Delsarte–Yudin bounds for 21 quaternionic lines on ℍP² with the Riesz repulsion 1/r²

N = 21 lines in quaternionic 3-space act as classical particles. Unit vectors x and y have the distance r = √(1 − |⟨x,y⟩|²). The energy E sums 1/r² over all 210 pairs, and E₀ is its minimum.

Bounds are rounded outwards (lower ones down, upper ones up) after allowing for numerical error, which can move even a round value. Gaps come from the printed bounds, and shares of the gap are rounded so that they add up.

With t = |⟨x,y⟩|², a pair has f(t) = 1/(1 − t). The zonal polynomials of ℍP² are P₁ = (3t − 1)/2, P₂ = (28t² − 21t + 3)/10, P₃ = (30t³ − 36t² + 12t − 1)/5, P₄ = (99t⁴ − 165t³ + 90t² − 18t + 1)/7, … By the addition theorem, each structure factor S_k = 1 + (2/21) Σ_pairs P_k(t) is a sum of squares. For h = Σ c_k P_k,
E = 220.5 c₀ − 10.5 h(1) + Σ_pairs (f − h) + 10.5 Σ_(k≥1) c_k S_k,
so E₀ ≥ 220.5 c₀ − 10.5 h(1) if h ≤ f and c₁, c₂, … ≥ 0.

Where should h touch f? The uniform moments are ⟨t^j⟩ = 1/3, 1/7, 1/14, … If S₁ to S_m vanished, a particle's 20 partners would have Σ t^j = 21⟨t^j⟩ − 1 = 6, 2, 1/2, … up to j = m. Rule m, the Gauss or Radau quadrature for these sums, puts w partners at each root t of a polynomial. As f's derivatives are nonnegative, its Hermite interpolant there is an h ≤ f. Each has c_k ≥ 0, and proves E₀ ≥ 10.5 Σ w f. The last column is the rule's own 1 + Σ w P_(m+1)(t), which no real configuration can make negative. All entries are calculated from the unrounded t and w.
m | polynomial | t (w) | f(t) | lower bound | S_(m+1)
1 | 10t − 3 | 3/10 (20) | 1.429 | 299.99 | −0.56
2 | t(3t − 1) | 0 (2), 1/3 (18) | 1.000, 1.500 | 304.499 | 1.0
At m = 3, 4t² + 2t − 1 has a root outside (0, 1). Rule 2 has S₄ = 1.6, S₅ = 0.55, S₆ = 1.2, S₇ = 0.97, S₈ = 1.1, and nothing negative up to k = 14, so by duality those degrees add nothing.

For an explicit h of degree 2, round the nodes to 0, 0.33, 0.33 (doubled where h is tangent). Calculated unrounded and shown to 5 decimals, f's divided differences are
order 0: 1, 1.49254, 1.49254
order 1: 1.49254, 2.22767
order 2: 2.22767
h = 1 + 1.49254t + 2.22767t(t − 0.33)
= 1 + 0.75741t + 2.22767t²
= 1.57071 + 1.61877 P₁ + 0.7956 P₂.
Here f − h = t(t − 0.33)² f⁽³⁾(ξ)/6 ≥ 0, h(1) = 3.9851 and E₀ ≥ 304.49.

The best of 1000 numerical descents has, numerically, 3 kinds of site (12 + 6 + 3), with t from 0.003 to 0.374. Its verified energy gives 304.499 ≤ E₀ ≤ 304.775. Random positions average 350.00, so the correlation energy (the amount that the upper bound saves) is 45.23. Relative to the correlation energy, the gap is 11% at degree 1 and 0.61% at 2.

Of the remaining gap of 0.276, Σ (f − h) supplies 79.6% (all shares are uncertified, and from unrounded values). Here the trial's pairs are assigned to the relaxed optimum's nearest shell in t:
r | partners, relaxed | partners, trial | share of gap
0.816 | 18.0 | 18 | 60.8%
1.000 | 2.00 | 2 | 18.8%
The S_k supply 20.4%. Forbidding P_k at degree 2 adds the last column to the relative gap. A 0 means zero within the solvers' tolerance.
k | c_k | relaxed S_k | trial S_k | share of gap | loss
1 | 1.63 | 0 | 2.4×10⁻⁵ | 0.2% | 209%
2 | 0.804 | 0 | 0.0066 | 20.2% | 9.9%

No slack term can exceed the gap, so a ground state has every r ≥ 0.62 (by interval bounds on the last f − h; the trial's least is 0.792) and S₁ ≤ 0.276/(10.5c₁) ≤ 0.017.